Bounds on the spin states of a dimer of σ-, π- and δ-bonded ions with 10 electrons

The cluster has eight orbitals and 10 electrons, with model parameters in eV:
- ions A and B: orbitals σ, π, π′ and δ at ε = 0, with σ raised by 1; U = 3, J = 0.7
Each atom has Σ εᵢnᵢ + U Σ nᵢ↑nᵢ↓, plus Kanamori's (U − 5J/2)nᵢnⱼ − 2J Sᵢ·Sⱼ + J(c†ᵢ↑c†ᵢ↓cⱼ↓cⱼ↑ + h.c.) for each pair of its orbitals. The hopping −t Σσ (c†ᵢσ cⱼσ + h.c.) has t = 2 for A(σ)–B(σ); t = 1 for A(π)–B(π) and A(π′)–B(π′); t = 0.25 for A(δ)–B(δ).

E(S) is this finite model's lowest energy with total spin S, measured from 28.4 eV, the rounded minimum without hopping. Which spin is lowest, and how much of the Hilbert space does a proof need?

Bounds are rounded outwards (lower ones down, upper ones up, after a tiny safety margin that can shift even round values). Unless stated otherwise, differences and percentages come from the printed numbers.

Write n(s) for an atom with n electrons and spin s. The atomic multiplets used below are
- A and B: 3(1/2) at 4.8 and 5.666; 4(2) at 6.4; 4(1) at 8.679, 9.2, 10.6 and 11.121; 4(0) at 10.079 and 10.6; 5(3/2) at 14.2; 5(1/2) at 15.676, 16.3, 17.3 and 19.024; 6(1) at 22.9 and 23.9; 6(0) at 24.3 and 25.3; 7(1/2) at 33.5

Sort the states of spin S into classes by the multiplet on each atom, merging classes that differ by a symmetry of the bond pattern. If a state's parts have lengths xₖ, then ⟨H⟩ ≥ Σ fₖxₖ² − 2Σ τₖₗxₖxₗ, where fₖ is class k's atomic energy and τₖₗ, for l < k, is the norm of the hopping between two classes. So this comparison matrix's lowest eigenvalue bounds E(S) from below. H also conserves the parity of the electron count in each of {A(σ), B(σ)}, {A(π), B(π)}, {A(π′), B(π′)} and {A(δ), B(δ)}, so each parity sector can have its own matrix, and E(S) is at least the least of their bounds. Numerically a lowest state lies in (even, even, even, even) for S = 0 and (even, odd, odd, even) for S = 3. There the matrix has 37 classes for S = 0 and two classes for S = 3, of which the table lists the main ones.

class | A B | f | τ to earlier rows, S = 0 | τ to earlier rows, S = 3 | x² at the bound, S = 0 | true weight
1 | 5(3/2) 5(3/2) | 0 | – | – | 0.267 | 0.442
2 | 6(1) 4(2) | 0.9 | no such state | 2.00 to 1 | – | –
3 | 5(1/2) 5(1/2) | 2.952 | – | no such state | 0.014 | 0.010
4 | 6(1) 4(1) | 3.7 | 1.66 to 1 | no such state | 0.090 | 0.110
5 | 6(1) 4(1) | 4.179 | 3.11 to 1, 0.572 to 3 | no such state | 0.153 | 0.171
6 | 5(1/2) 5(1/2) | 4.2 | 1.54 to 4, 2.20 to 5 | no such state | 0.126 | 0.064
7 | 5(1/2) 5(1/2) | 4.576 | 2.33 to 4, 1.29 to 5 | no such state | 0.044 | 0.043
8 | 6(1) 4(1) | 5.1 | 1.78 to 1, 1.02 to 3, 1.32 to 6 | no such state | 0.077 | 0.058
9 | 5(1/2) 5(1/2) | 6.3 | 1.28 to 5, 2.45 to 8 | no such state | 0.031 | 0.014
10 | 6(0) 4(0) | 6.5 | 2.01 to 6, 1.34 to 7 | no such state | 0.015 | 0.010
11 | 6(1) 4(1) | 6.621 | 0.982 to 1, 0.0447 to 3, 0.694 to 6, 0.355 to 7, 0.402 to 9 | no such state | 0.022 | 0.009
12 | 6(0) 4(0) | 6.979 | 0.449 to 3, 3.81 to 6, 1.32 to 7, 1.00 to 9 | no such state | 0.038 | 0.015
13 | 7(1/2) 3(1/2) | 9.9 | 2.45 to 4, 1.19 to 5, 1.41 to 10, 0.374 to 11, 1.24 to 12 | no such state | 0.016 | 0.016
14 | 7(1/2) 3(1/2) | 10.766 | 1.39 to 5, 2.16 to 8, 0.503 to 11, 1.09 to 12 | no such state | 0.014 | 0.008
the rest | … | … | … | … | 0.093 | 0.030

With their entries unrounded, the whole matrices' lowest eigenvalues are at least −4.567 and −1.601. Next, keep all states below a cut in f. Alone they give an upper bound. Keeping their coupling to the rest, whose own block is replaced by floors from its comparison matrix, gives a lower bound. For S = 0 the cuts keep 9, 25, 447, 1020 and 1156 of 1176 states. The last row is a verified diagonalization, and the others took 22 s in all.

method | E(0) | E(1) | E(2) | E(3)
classes by charge alone | ≥ −5.715 | ≥ −6.221 | ≥ −5.199 | ≥ −2.584
classes by multiplet | ≥ −4.640 | ≥ −5.755 | ≥ −4.268 | ≥ −1.601
classes by multiplet and parity | ≥ −4.567 | ≥ −5.186 | ≥ −4.015 | ≥ −1.601
cut at 1 eV | [−4.567, 0.001] | [−5.186, −0.482] | [−4.015, −1.034] | [−1.601, −1.599]
cut at 3 eV | [−4.567, 0.001] | [−5.186, −1.307] | [−4.015, −1.504] | [−1.601, −1.599]
cut at 6 eV | [−4.011, −2.725] | [−3.874, −2.691] | [−3.321, −2.883] | [−1.601, −1.599]
cut at 10 eV | [−3.523, −3.338] | [−3.327, −3.254] | [−3.321, −3.320] | [−1.601, −1.599]
cut at 16 eV | [−3.487, −3.474] | [−3.325, −3.309] | [−3.321, −3.320] | [−1.601, −1.599]
all states | [−3.4867, −3.4866] | [−3.3248, −3.3247] | [−3.3201, −3.3200] | [−1.6001, −1.5999]

For S = 0 the multiplet bound in the sector shown misses the last row's upper end by 1.0804 eV, or 31% of |E(0)|, which measures the gain from hopping. Making the true state's couplings between classes all negative accounts for 8% of the unrounded slack; that part is interference around loops of classes. The ground state is a singlet, and the triplet is 161.8 to 162.0 meV higher. Given its upper bound, the rows down to the cut at 10 eV already exclude the other spins shown. Comparing the bounds by multiplet and parity with each other would wrongly favour S = 1. Successive intervals from S = 0 are in the ratio 1 : 0.03 : 10.62, where a Heisenberg coupling gives 1 : 2 : 3 and pure double exchange gives equal ones.

With every hopping scaled, the bound by multiplet and parity and a numerical eigenvector give these brackets.

factor | E(0) | E(1) | E(2) | E(3) | width/|E(0)|
0.25 | [−0.248, −0.232] | [−0.239, −0.204] | [−0.260, −0.232] | [−0.22269, −0.22268] | 6.9%
0.5 | [−1.077, −0.927] | [−1.212, −0.863] | [−1.146, −0.941] | [−0.64659, −0.64658] | 16%
1.5 | [−9.041, −6.873] | [−9.773, −6.489] | [−7.238, −6.105] | [−3.07245, −3.07244] | 32%
2 | [−13.755, −10.553] | [−14.498, −9.868] | [−10.549, −8.997] | [−4.56686, −4.56685] | 30%